The quadrupole moment Θ_zz of BeF₂ from energy bounds alone

BeF₂ is linear, in the order F–Be–F along z. It has F–Be = 1.39 Å. Ĥ is the Coulomb Hamiltonian of 10 electrons (12 more are frozen) in 9 orbitals: 4σg² 1πu⁴ 1πg⁴ of Hartree–Fock (RHF) in cc-pVDZ, and the span of their 4 most occupied MP2 natural virtuals. Its rounded integrals define a finite-basis problem, not the continuum one. Energies are in mEh, with totals counted from E(RHF) = −213.679 Eh. The Fock levels are 4σg −687 (95% on F), 1πu −653 (91% on F), 1πg −630 (100% on F), 2πu 838 and 2πg 1313. Percentages are uncertified weights of orbitals on sets of like atoms and, below, of vectors in excitations i → a of the RHF determinant (only the largest are listed).

ψ is the lowest of 780 ¹Ag states (in D₂h), and A is the quadrupole moment Θ_zz, ½Σq(3z² − r²) over all charges q, about the centre of nuclear charge (in ea₀²). Operators are projected on these states. Enclose ⟨A⟩ in ψ from the concavity of the lowest energy of Ĥ + λA, using a sharp floor under the second level and these trial states, found anew at each λ in fixed orbitals: Ritz vectors in the Hartree–Fock determinant's Krylov spaces. Bounds are rounded outwards. Widths are taken from the printed bounds; other table entries, intermediate steps and diagnostics use unrounded values.

As exceptions, the worked example's bounds on ⟨A⟩, its δ, each λ* and ratios quoted in the text come from the printed numbers. The Ritz bound U is rounded up, and Temple's L down.

Shell by shell, RHF gives 56.367 (nuclei and frozen electrons) − 2×7.435 (4σg) − 4×5.862 (1πu) − 4×6.301 (1πg) ≈ −7.15. A's spectrum lies between A₋ = −13 and A₊ = 13.6. With ψ as a trial state, the lowest ¹Ag level of Ĥ + λ(A + 7.2) obeys E₀(λ) ≤ E₀(0) + λ(⟨A⟩ + 7.2). So ⟨A⟩ is enclosed by a Ritz bound U ≥ E₀(0) and Temple's L = E − σ²/(β − E) ≤ E₀(±λ), where E and σ are a trial state's mean energy and spread. β is the second level (at λ = 0, 89% 1πu → 2πu) rounded down, and is proved by an untimed Cholesky factorization after lifting the lowest state. λ is in mEh per ea₀².

Krylov 4 (4 functions) has U = −93.801. At λ = 10, L = −92.1113 − 19.233²/(974 + 92.1113) ≈ −92.459, so ⟨A⟩ ≥ −7.2 + (−92.459 + 93.801)/10 ≈ −7.07. At λ = −10, L = −97.1553 − 31.716²/(930 + 97.1553) ≈ −98.135, so ⟨A⟩ ≤ −7.2 + (−93.801 + 98.135)/10 ≈ −6.76.
λ | E | σ | β | L | ⟨A⟩
−50 | −128.722 | 59.1 | 826 | −132.378 | ≤ −6.42
−20 | −102.261 | 39.5 | 906 | −103.806 | ≤ −6.69
−10 | −97.155 | 31.7 | 930 | −98.135 | ≤ −6.76
−5 | −95.264 | 27.8 | 942 | −96.012 | ≤ −6.75
−2 | −94.336 | 25.6 | 948 | −94.966 | ≤ −6.61
0 | −93.801 | 24.2 | 953 | −94.363 | –
2 | −93.333 | 23.0 | 957 | −93.835 | ≥ −7.22
5 | −92.754 | 21.3 | 964 | −93.182 | ≥ −7.08
10 | −92.111 | 19.2 | 974 | −92.459 | ≥ −7.07
20 | −92.001 | 19.2 | 994 | −92.341 | ≥ −7.13
50 | −100.703 | 41.6 | 1048 | −102.211 | ≥ −7.37

Summed over excited states, the uncertified curvature −E₀″(0) is χ = 2×2.73²/1273 (86% 1πu → 2πu) + 2×2.13²/1725 (77% 1πg → 2πg) + … ≈ 0.0172. If the uncertainty δ = U − L(0) = 0.562 and χ stayed constant, ±λ would give a width of 2δ/λ + χλ, which is least, 0.28, at λ* = √(1.124/0.0172) ≈ 8.1. Of the actual 0.31, rounding aside, about 57% comes from curvature, 31% from the errors of L and the rest from the error of U. Upper bounds E cannot replace L: doing so at λ = ±1 would claim [−6.9577, −6.9410], and miss the true −6.9376.

For each trial space, trying round λ in a range set by λ*, the excitation gap and A's spread, and with the width in units of 0.217, the distance from RHF's −7.155 to the uncertified true −6.938:
trial | dimension | ms each | δ | λ* | best λ tried | lower | upper | width
RHF | 1 | <0.1 | 290 | 180 | 200, −100 | −12 | 0 | 55
Krylov 2 | 2 | 0.6 | 17 | 44 | ±50 | −7.8 | −5.9 | 8.8
Krylov 4 | 4 | 1 | 0.56 | 8.1 | ±10 | −7.07 | −6.76 | 1.4
Krylov 6 | 6 | 2 | 0.059 | 2.6 | ±2 | −6.981 | −6.886 | 0.44
Krylov 8 | 8 | 2 | 0.0024 | 0.53 | ±0.5 | −6.947 | −6.928 | 0.088

From Krylov 4 to Krylov 8, δ shrinks 230-fold and the width 16-fold. The RHF value, −7.1547, is first excluded by Krylov 4, and Krylov 8 proves that correlation in this space raises ⟨A⟩ by 0.207 to 0.227 ea₀². ⟨A⟩ is negative, as Krylov 2 is the first to prove. Of the uncertified shift, 0.217, changes of occupation (chiefly 1πu −0.031, 1πg −0.034, 2πu +0.039 and 2πg +0.026) supply 0.123. The other 0.094 is off-diagonal, A_pq times the density matrix, with its largest term from 1πu–2πu (4×1.76×0.0127 ≈ 0.089).